Ground-state bootstrap of three coupled Kerr oscillators with one-photon driving

Bosonic modes a, b and c have, with no cut-off on the number of quanta,
  H = a†²a² − a†a − 2(a† + a) + b†²b² − b†b − 2(b† + b) + c†²c² − c†c − 2(c† + c) + 2a†b†ab + 2b†c†bc.
Bound its lowest eigenvalue E₀ on both sides.

Bounds, including derived ones, are rounded outwards (lower ones down, upper ones up). Widths and growth factors come from the printed numbers, and keep two significant digits.

Means are taken in a ground state, averaged over (a, c) → (c, a) and complex conjugation, so they are real. The equations of motion are
  [a, H] = 2a†a² + 2b†ab − a − 2
  [b, H] = 2a†ab + 2b†b² + 2c†bc − b − 2
  [c, H] = 2b†bc + 2c†c² − c − 2
Stationarity, ⟨[O, H]⟩ = 0, gives
  O = a: 2⟨a†a²⟩ + 2⟨b†ab⟩ − ⟨a⟩ − 2 = 0
  O = b: 2⟨a†ab⟩ + 2⟨b†b²⟩ + 2⟨c†bc⟩ − ⟨b⟩ − 2 = 0
  O = a²: 4⟨a†a³⟩ + 4⟨b†a²b⟩ − 4⟨a⟩ = 0
  O = a†b: 2⟨b†c†ac⟩ − 2⟨a⟩ + 2⟨b⟩ = 0
  O = ab: 4⟨a†a²b⟩ + 4⟨b†ab²⟩ + 2⟨c†abc⟩ − 2⟨a⟩ − 2⟨b⟩ = 0
No operator lowers the ground energy, so ⟨O†[H, O]⟩ ≥ 0:
  O = a: −2⟨a†²a²⟩ − 2⟨a†b†ab⟩ + ⟨a†a⟩ + 2⟨a⟩ ≥ 0
  O = a†: 2⟨a†²a²⟩ + 2⟨a†b†ab⟩ + 3⟨a†a⟩ + 2⟨b†b⟩ − 2⟨a⟩ − 1 ≥ 0
  O = b: −2⟨a†b†ab⟩ − 2⟨b†²b²⟩ − 2⟨b†c†bc⟩ + ⟨b†b⟩ + 2⟨b⟩ ≥ 0
  O = b†: 2⟨a†b†ab⟩ + 2⟨b†²b²⟩ + 2⟨b†c†bc⟩ + 2⟨a†a⟩ + 3⟨b†b⟩ + 2⟨c†c⟩ − 2⟨b⟩ − 1 ≥ 0
  O = a†a: 2⟨a⟩ ≥ 0
  O = a†b: −2⟨a†b†c†abc⟩ − 2⟨b†c†bc⟩ + 2⟨a†ab⟩ − 2⟨b†ab⟩ + 2⟨b⟩ ≥ 0

By themselves, squares O†O with O above degree 2 add nothing, since their leading terms can't cancel. They count in the rows that impose both ⟨O†O⟩ ≥ 0 and ⟨O†[H, O]⟩ ≥ 0. The table has the least and greatest ⟨H⟩ that the constraints allow, for all O up to a degree, from exactly checked semidefinite duals. The width between them is relative to 0.996, the best upper bound's gain over the best coherent state, whose energy is about −9.276.

constraints | free moments | lower | upper | width | seconds
squares only | 64 | −10.2750 | none | — | 0.08
both, degree 2 | 108 | −10.2749 | −9.864 | 0.41 | 0.4
both, degree 3 | 393 | −10.2723714 | −10.2723632 | 8.2×10⁻⁶ | 32

A trial state with 18 oscillator states a mode gives E₀ ≤ −10.2723696. With constraints left out at degree 3, each bound's distance from the opposite end of the best interval, [−10.2723714, −10.2723696], grows by the factor in brackets:

restriction | lower | upper
O above degree 2 only annihilates | −10.2740 (×910) | −10.258 (×1800)
O above degree 2 has at most one creation operator | −10.27309 (×400) | −10.2706 (×220)
no O above degree 2 mixes modes | −10.2738 (×790) | −10.084 (×23000)
⟨O†[H, O]⟩ ≥ 0 only to degree 2, stationarity kept | −10.27255 (×100) | −10.2712 (×140)
⟨O†O⟩ only to degree 2 | −10.2738 (×790) | −10.2654 (×850)

With ⟨H⟩ at most the trial state's energy, the constraints bound other means, beside uncertified values.

mean of | certified at degree 3 | an optimum with squares only
a†a | [1.43505, 1.43506] | 1.44
b†b | [0.22094, 0.22096] | 0.22
a†²a² | [1.35468, 1.35470] | 1.35
a† + a | [2.27360, 2.27362] | 2.27
a†² + a² | [1.96207, 1.96208] | 1.96
a†b + b†a | [1.08783, 1.08785] | 1.09
a†b† + ab | [0.84373, 0.84374] | 0.84
a†b†ab | [0.23654, 0.23655] | 0.24

The best coherent state, rounded to a = 1.1, b = 0.5 and c = 1.1, gives E₀ ≤ −9.269. The ratio ⟨a†²a²⟩/⟨a†a⟩² is in [0.6578, 0.6579], so the number distribution is narrower than Poisson's. The variance of a + a† is in [0.6628, 0.6630], below the vacuum's 1. The covariance of a†a and b†b is negative, in [−0.08056, −0.08050].